Sturmian bounds for H₇⁶⁺ as a piece of the body-centred cubic lattice

Nuclei 1–7, each of charge 1, are fixed at (0,1,1), (1,0,2), (1,2,0), (2,1,1), (2,3,1), (3,0,0) and (3,2,2), in units of 2/√3. An electron in ℝ³, at distances r₁, …, r₇ from them, has H = −½Δ − 1/r₁ − … − 1/r₇ in atomic units. We enclose its ground energy E.

Bounds are rounded outwards (lower ones down, upper ones up), and the ratios Mv/v up for E's lower bound and down for its upper one. Gaps and percentages of −E come from the printed bounds.

The point group Cs makes the sites within {1,5} and {2,7} equivalent. The table gives the distances Rᵢⱼ, the potential of the other charges Zⱼ, and ⟨H⟩ (rounded up) in each nucleus's own 1s orbital. Distances, overlaps and matrices are shown rounded, but used unrounded.
site | to 1 | to 2 | to 3 | to 4 | to 5 | to 6 | to 7 | Σ Zⱼ/Rᵢⱼ | 1s energy
1 | 0 | 2 | 2 | 2.31 | 3.27 | 3.83 | 3.83 | 2.26 | −2.68
2 | 2 | 0 | 3.27 | 2 | 3.83 | 3.27 | 3.27 | 2.18 | −2.61
3 | 2 | 3.27 | 0 | 2 | 2 | 3.27 | 3.27 | 2.42 | −2.83
4 | 2.31 | 2 | 2 | 0 | 2.31 | 2 | 2 | 2.87 | −3.22
6 | 3.83 | 3.27 | 3.27 | 2 | 3.83 | 0 | 3.27 | 1.94 | −2.40
Site 4 gives E ≤ −3.22, and merging all 7 units of charge gives E ≥ −24.5.

In the inner product of −½Δ + k²/2, k/rᵢ = Σₙ Pᵢₙ/n, where Pᵢₙ projects on the n² Sturmians of shell n about site i (hydrogen orbitals, all with exponent k). So H ≥ −k²/2 exactly when K = Σ ZᵢPᵢₙ/n is at most k (Birman–Schwinger). Past shell N, replacing 1/n by 1/(N+1) raises K and gives a lower bound on E, while replacing it by 0 gives an upper bound. As Σₙ Pᵢₙ = 1, either leaves a finite matrix.

For N = 1, K ≤ 3.5 + ½Σ ZᵢPᵢ₁, and that sum's nonzero eigenvalues are those of Mᵢⱼ = S(Rᵢⱼ)Zⱼ, with the overlap S(R) = (1+kR)e^(−kR). For a positive v, the top one lies between the least and greatest (Mv)ᵢ/vᵢ (Collatz–Wielandt). At k = 4.1, S(2) = 0.0025, S(2.31) = 0.00081 and the rest are under 0.0005. With v = 1 the greatest ratio is 1.012. So K ≤ 3.5 + 1.012/2 ≤ 4.1, and E ≥ −8.405.
For the upper bound, K ≥ Σ ZᵢPᵢ₁. At k = 1.57, S(2) = 0.179, S(2.31) = 0.123, S(3.27) = 0.036 and S(3.83) = 0.017. Here are M, with its columns summed over equivalent sites, and a v:
M | 1,5 | 2,7 | 3 | 4 | 6 | v | Mv/v
1 | 1.036 | 0.196 | 0.179 | 0.123 | 0.017 | 5 | 1.591
2 | 0.196 | 1.036 | 0.036 | 0.179 | 0.036 | 4 | 1.677
3 | 0.358 | 0.073 | 1 | 0.179 | 0.036 | 6 | 1.574
4 | 0.246 | 0.358 | 0.179 | 1 | 0.179 | 7 | 1.611
6 | 0.034 | 0.073 | 0.036 | 0.179 | 1 | 3 | 1.644
So K reaches 1.574 ≥ 1.57, and E ≤ −1.23245.

More shells, with k tuned, give these bounds in interval arithmetic. Only functions invariant under Cs are needed, as the ground state is positive.
N | functions | tail 7/(N+1) | lower | upper | gap/(−E) | time
1 | 5 | 7/2 | −8.02 | −1.26 | 199% | 50 ms
2 | 22 | 7/3 | −4.63 | −1.95 | 79% | 50 ms
3 | 58 | 7/4 | −3.67 | −2.61 | 31% | 40 ms
4 | 120 | 7/5 | −3.47 | −3.10 | 11% | 60 ms
6 | 350 | 1 | −3.418 | −3.378 | 1.2% | 0.2 s
8 | 768 | 7/9 | −3.409 | −3.391 | 0.53% | 1.0 s
11 | 1870 | 7/12 | −3.4047 | −3.3978 | 0.20% | 7.0 s
From N = 6 to 11 the gap falls like N^−2.9. The upper bound passes site 4's −3.22 by N = 6. An uncertified Ritz calculation in 337 Gaussians gives −3.4022.

A cut only misprices the weight beyond it. Here, uncertified, are the N = 11 trial state's weights ⟨Pᵢₙ⟩ in percent, the Gaussians' ⟨1/rᵢ⟩ = −∂E/∂Zᵢ, and the same derivative of the N = 2 lower bound.
site | n=1 | 2 | 3 | 4 | 5 | 6 | n>6 | ⟨1/rᵢ⟩ | at N=2
1 | 4.8 | 13.8 | 28.2 | 31.4 | 15.6 | 3.3 | 2.9 | 0.513 | 1.17
2 | 3.7 | 12.0 | 27.2 | 33.0 | 17.6 | 3.6 | 2.9 | 0.489 | 1.12
3 | 10.1 | 22.1 | 32.4 | 24.9 | 7.6 | 1.0 | 1.9 | 0.625 | 1.32
4 | 40.0 | 36.1 | 17.0 | 5.3 | 0.6 | 0.3 | 0.7 | 1.02 | 1.59
6 | 1.3 | 6.2 | 20.4 | 35.0 | 26.7 | 7.2 | 3.2 | 0.416 | 1.00
So ⟨−½Δ⟩ ≈ −3.402 + 2×0.513 + 2×0.489 + 0.625 + 1.02 + 0.416 ≈ 0.66. Cutting only some sites from 8 shells to 2 drops the lower bound from −3.409 to −3.664 for {2,7} (7.5% of −E), −3.647 for {1,5} (7.0%), −3.561 for {6} (4.5%), −3.481 for {3} (2.1%) and −3.425 for {4} (0.47%).

Taking one nucleus away, with the others fixed, releases its repulsion less the rise in E:
removed | N | new E | repulsion lost | net energy released
1 | 11 | [−2.9538, −2.9474] | [2.2614, 2.2615] | [1.804, 1.818]
2 | 7 | [−2.976, −2.952] | [2.1796, 2.1797] | [1.726, 1.758]
3 | 9 | [−2.881, −2.869] | [2.4185, 2.4186] | [1.882, 1.902]
4 | 9 | [−2.639, −2.624] | [2.8660, 2.8661] | [2.085, 2.108]
6 | 9 | [−3.018, −3.006] | [1.9407, 1.9408] | [1.542, 1.561]
Losing nucleus 4 provably releases most among these.